Ground-state phase diagram of the Ising model on the chain

The infinite chain has a site at every integer x, and R is the distance between two sites. Each site has a spin σ = ±1, and H = Σ J σᵢσⱼ, counting each pair once, with couplings labelled by symmetry class.

class | R² | example | pairs per site
1 | 1 | 0 to 1 | 1
3 | 9 | 0 to 3 | 1
6 | 36 | −4 to 2 | 1

Bound the ground-state energy per site, E₀, for all real J₁, J₃ and J₆.

With spatial averages C = ⟨σᵢσⱼ⟩, the energy per site is E = J₁C₁ + J₃C₃ + J₆C₆. An inequality that holds in every state of a small cluster can be averaged over all the cluster's symmetry images. That makes it a linear constraint on these moments in any configuration, periodic or not. Below, a, b, c, … are the values on a cluster's sites, in order, and brackets give the classes of their pairs.

On the straight row a at −3, b at 0, c at 3 [ab, bc in class 3; ac in 6], ⟨(a−b+c)²⟩ = 3 − 4C₃ + 2C₆ ≥ 1, as the sum is odd, so L₁ = 1 − 2C₃ + C₆ ≥ 0.
On the sites of L₁, (a+b+c)² ≥ 1 gives L₂ = 1 + 2C₃ + C₆ ≥ 0.
On the straight row a at 2, b at 1, c at 0, d at −1 [ab, bc, cd in 1; da in 3], one of a = b, b = c, c = d, d ≠ a must fail. Their failure rates obey 3(1 − C₁)/2 + (1 + C₃)/2 ≥ 1, or L₃ = 2 − 3C₁ + C₃ ≥ 0.
On the straight row a at 2, b at −1, c at 0, d at 1 [bc, cd, da in 1; ab in 3], one of a = b, b ≠ c, c ≠ d, d ≠ a must fail. Their failure rates obey (1 − C₃)/2 + 3(1 + C₁)/2 ≥ 1, or L₄ = 2 + 3C₁ − C₃ ≥ 0.

These, with the obvious 1 − C₆ ≥ 0, enclose a polytope with 6 vertices. As E is linear, its least value at a vertex bounds E₀ from below.

vertex | k with Lₖ = 0 | C₁ | C₃ | C₆ | E
I | 1, 3 | 1 | 1 | 1 | J₁ + J₃ + J₆
II | 2, 4 | −1 | −1 | 1 | J₆ − J₁ − J₃
III | 1, 4 | −1/3 | 1 | 1 | (3J₃ + 3J₆ − J₁)/3
IV | 2, 3 | 1/3 | −1 | 1 | (J₁ − 3J₃ + 3J₆)/3
V | 1, 2, 3 | 2/3 | 0 | −1 | (2J₁ − 3J₆)/3
VI | 1, 2, 4 | −2/3 | 0 | −1 | (−2J₁ − 3J₆)/3

Periodic structures realize these:
I: σ = +1 everywhere.
II: σ = −1 only where x ≡ 0 mod 2 (2-site cell).
III: σ = +1 only where x ≡ 0 mod 3 (3-site cell).
IV: σ = −1 only where x ≡ 0, 1, 2 mod 6 (6-site cell).
V: σ = −1 only where x ≡ 0, 1, 2, 3, 4, 5 mod 12 (12-site cell).
VI: σ = −1 only where x ≡ 0, 1, 3, 5, 8, 10 mod 12 (12-site cell).

As all 6 are realized, the bound is always exact. A realized vertex is a ground state wherever no adjacent vertex (in brackets) is lower:
I: J₁ ≤ 0 (III), J₁ + 3J₃ ≤ 0 (IV), J₁ + 3J₃ + 6J₆ ≤ 0 (V).
II: J₁ + 3J₃ ≥ 0 (III), J₁ ≥ 0 (IV), J₁ + 3J₃ ≥ 6J₆ (VI).
III: J₁ ≥ 0 (I), J₁ + 3J₃ ≤ 0 (II), J₁ + 3J₃ + 6J₆ ≤ 0 (VI).
IV: J₁ + 3J₃ ≥ 0 (I), J₁ ≤ 0 (II), J₁ + 3J₃ ≥ 6J₆ (V).
V: J₁ + 3J₃ + 6J₆ ≥ 0 (I), 6J₆ ≥ J₁ + 3J₃ (IV), J₁ ≤ 0 (VI).
VI: 6J₆ ≥ J₁ + 3J₃ (II), J₁ + 3J₃ + 6J₆ ≥ 0 (III), J₁ ≥ 0 (V).

The last table starts from the box in which each moment has its own range, and admits the Lₖ by cluster size. It counts the region's vertices and those that a structure realizes. The searches whose results were kept took 0.2 s.

inequalities | vertices | realized | relative volume
none | 8 | 2 | 3.00
up to 3 sites | 6 | 2 | 1.50
up to 4 sites | 6 | 6 | 1.00